A screened interlayer exciton

For layers 0.5 apart with screening length r₀ = 10, the attraction is modelled as v = ∫₀^∞ e^(−t) dt/√(r² + 0.25 + 100t²). In excitonic units the relative motion in the continuum plane has H = −½∇² + V, with V = −v. Enclose E, the second level with angular momentum m = 1.

Bounds are rounded outwards (lower ones down, upper ones up), and coefficients so as to lower each tangent and raise the parabola. Gaps and percentages come from the printed numbers.

On radial functions, with measure r dr, H = −½(d²/dr² + (1/r)d/dr) + 0.5/r² + V. Near 0, v ≈ 0.3159, and far out v ≈ 1/r − (801/8)/r³. Since V ≥ −1/r, the Coulomb level with one node, n = 5/2, gives E ≥ −1²/(2·2.5²) = −2/25. V is convex in 1/r, so it lies above its tangent at r = 11, −0.01899 − 0.5655/r. Hence E ≥ −0.01899 − 0.5655²/(2·2.5²) ≥ −0.04458. V is concave in r², so it lies below the parabola −0.06 + 0.0000404r² that touches at r = 21. Its frequency is ω = √0.0000808, so E ≤ −0.06 + 4ω ≤ −0.024.

Some values, each from the unrounded v:
r | r·v | V | tangent | parabola
0.5 | 0.142 | −0.283 | −1.15 | −0.0600
2 | 0.374 | −0.187 | −0.302 | −0.0598
4 | 0.536 | −0.134 | −0.160 | −0.0594
9 | 0.731 | −0.0812 | −0.0818 | −0.0567
10 | 0.754 | −0.0754 | −0.0755 | −0.0560
20 | 0.881 | −0.0440 | −0.0473 | −0.0438
30 | 0.930 | −0.0310 | −0.0378 | −0.0236
40 | 0.955 | −0.0239 | −0.0331 | 0.00464
90 | 0.989 | −0.0110 | −0.0253 | 0.267

Temple's E ≥ ⟨H⟩ − variance/(ρ − ⟨H⟩) needs a floor ρ under all but two levels of m = 1. The tangent at r = 17, with n = 7/2, gives −0.00966 − 0.6918²/(2·3.5²) ≥ −0.0292. That is used as ρ.

Lehmann's and Ritz's bounds from r (1 + αr)exp(−αr), with a geometric sequence of α chosen afresh in each row. The moments (uncertified) are Ritz's, and the variance is that of the mixture with the highest Temple bound. Gaps are relative to the binding at the best upper bound.
functions | first α | ratio | ⟨r⟩ | ⟨v⟩ | variance | lower | upper | gap/binding | seconds, given the α
2 | 0.2 | 1.5 | 18.6 | 0.0556 | 2.4e-6 | −0.03708 | −0.03675 | 0.0089 | 0.008
3 | 0.24 | 1.2 | 17.6 | 0.0580 | 2.5e-7 | −0.036917 | −0.036884 | 8.9e-4 | 0.01
4 | 0.2 | 1.2 | 17.5 | 0.0582 | 2.5e-7 | −0.036917 | −0.036886 | 8.4e-4 | 0.01
6 | 0.2 | 1.2 | 17.5 | 0.0582 | 1.6e-8 | −0.0368894 | −0.0368873 | 5.7e-5 | 0.01
9 | 0.2 | 1.2 | 17.5 | 0.0582 | 5.5e-10 | −0.036887433 | −0.036887361 | 2.0e-6 | 0.02
13 | 0.2 | 1.2 | 17.5 | 0.0582 | 3.9e-11 | −0.0368873672 | −0.0368873620 | 1.4e-7 | 0.02

So −0.0368873672 ≤ E ≤ −0.0368873620. Half of the variance comes from r < 25 with two functions, and from r < 0.67 with 13. Relative to the binding energy, the earlier lower bounds fall short of the best upper one by 117% (Coulomb) and 21% (tangent).

Varying r₀:
r₀ | tangent | parabola | lower | upper
3.5 | −0.0636 | −0.0291 | −0.053038 | −0.053036
7 | −0.0514 | −0.0261 | −0.042431 | −0.042429
10 | −0.04458 | −0.024 | −0.036888 | −0.036887
14 | −0.03838 | −0.02183 | −0.031844 | −0.031843
28 | −0.02684 | −0.01675 | −0.022547 | −0.022546